Lowest level of a nonomino with free and hard walls

· A · ·
B C · ·
D E F G
· H I ·

In the union of these 9 unit squares, a particle has the energy ∫|∇ψ|² + ∮αψ², so that ∂ψ/∂n + αψ = 0 on the boundary. Here α = ∞ (hard, ψ = 0) along the right of G; and α = 0 (free, or Neumann) on every other wall. Bound the lowest eigenvalue λ, in the continuum. How does λ respond to a change of one wall?

Bounds are rounded outwards (lower ones down, upper ones up). Gaps come from the printed bounds.

Along a straight run of squares, the energy per unit probability is at least the lowest level of an interval with the same length and end coefficients.

direction | runs | length | α at the ends | level ≥
along x | A | 1 | 0, 0 | 0
along x | BC, HI | 2 | 0, 0 | 0
along x | DEFG | 4 | 0, ∞ | 0.1542
along y | ACEH | 4 | 0, 0 | 0
along y | BD, FI | 2 | 0, 0 | 0
along y | G | 1 | 0, 0 | 0

No square's two runs are cheaper than A's, so slicing gives only λ ≥ 0.

From above, try a piecewise bilinear ψ with these corner values:

 · 19 19  ·  ·
18 18 18  ·  ·
18 17 15  8  0
18 16 14 10  0
 · 15 14 13  ·

Summed over A to I, ∫|∇ψ|² = (6 + 4 + 34 + 16 + 30 + 192 + 496 + 16 + 60)/6 = 427/3 and ∫ψ² = (12324 + 11344 + 10420 + 10720 + 8664 + 5064 + 976 + 7840 + 5880)/36 = 18308/9. So λ ≤ 1281/18308 ≤ 0.06997.

Hersch's method gives each shared edge its own number p, and adds p∫ψ² over that edge to the energy on one side and −p∫ψ² on the other, which changes nothing in total. Each square then separates into intervals with these Robin coefficients at their ends (α at walls), and λ is at least the lowest square's level. The table gives each interval's two coefficients and its ground state, with rounded constants and coordinates measured within the square, and adds up the exact levels, each rounded down.

square | x ends: ground state | y ends: ground state | level ≥
A | (0, 0): 1 | (0.062, 0): cos(0.246(1−y)) | 0.0607
B | (0, 0.021): cos(0.144x) | (0.04, 0): cos(0.199(1−y)) | 0.0208 + 0.0394 = 0.0602
C | (−0.021, 0): cosh(0.145(1−x)) | (0.156, −0.062): cos(0.286y − 0.50) | −0.0212 + 0.0817 = 0.0605
D | (0, 0.105): cos(0.318x) | (0, −0.04): cosh(0.201y) | 0.1014 − 0.0406 = 0.0608
E | (−0.105, 0.303): cos(0.395x + 0.26) | (0.075, −0.156): cosh(0.309y + 0.25) | 0.1557 − 0.0953 = 0.0604
F | (−0.303, 0.979): sin(0.555(1−x) + 0.52) | (−0.229, 0): cosh(0.498(1−y)) | 0.3083 − 0.2476 = 0.0607
G | (−0.979, ∞): sin(0.250(1−x)) | (0, 0): 1 | 0.0627
H | (0, 0.144): cos(0.371x) | (0, −0.075): cosh(0.277y) | 0.1373 − 0.0770 = 0.0603
I | (−0.144, 0): cosh(0.389(1−x)) | (0, 0.229): cos(0.461y) | −0.1512 + 0.2125 = 0.0613

Hence λ ≥ 0.0602, set by B. Subdividing tightens this. Each row below uses the optimal p on its grid for the lower bound, and Rayleigh–Ritz with piecewise biquadratic functions for the upper one. Graded parts grow as 1:3:5:… from both ends.

parts per side | numbers p | functions | lower | upper | gap/upper | time
1 | 10 | 50 | 0.0606 | 0.0660 | 8.2% | 6 ms
2 equal | 56 | 172 | 0.0635 | 0.0656 | 3.2% | 10 ms
4 graded | 256 | 632 | 0.06467 | 0.06526 | 0.90% | 20 ms
8 graded | 1088 | 2416 | 0.06505 | 0.06522 | 0.26% | 70 ms
16 graded | 4480 | 9440 | 0.065165 | 0.065206 | 0.063% | 0.3 s

With a single wall changed, the same two methods give these enclosures of λ, for six of the twelve walls.

wall | α | lower | upper
right of I | 0 → ∞ | 0.1404 | 0.1415
left of A | 0 → ∞ | 0.2303 | 0.2364
top of FG | 0 → ∞ | 0.2024 | 0.2115
left of H | 0 → ∞ | 0.2182 | 0.2256
bottom of G | 0 → ∞ | 0.1016 | 0.1048
top of B | 0 → ∞ | 0.2814 | 0.2866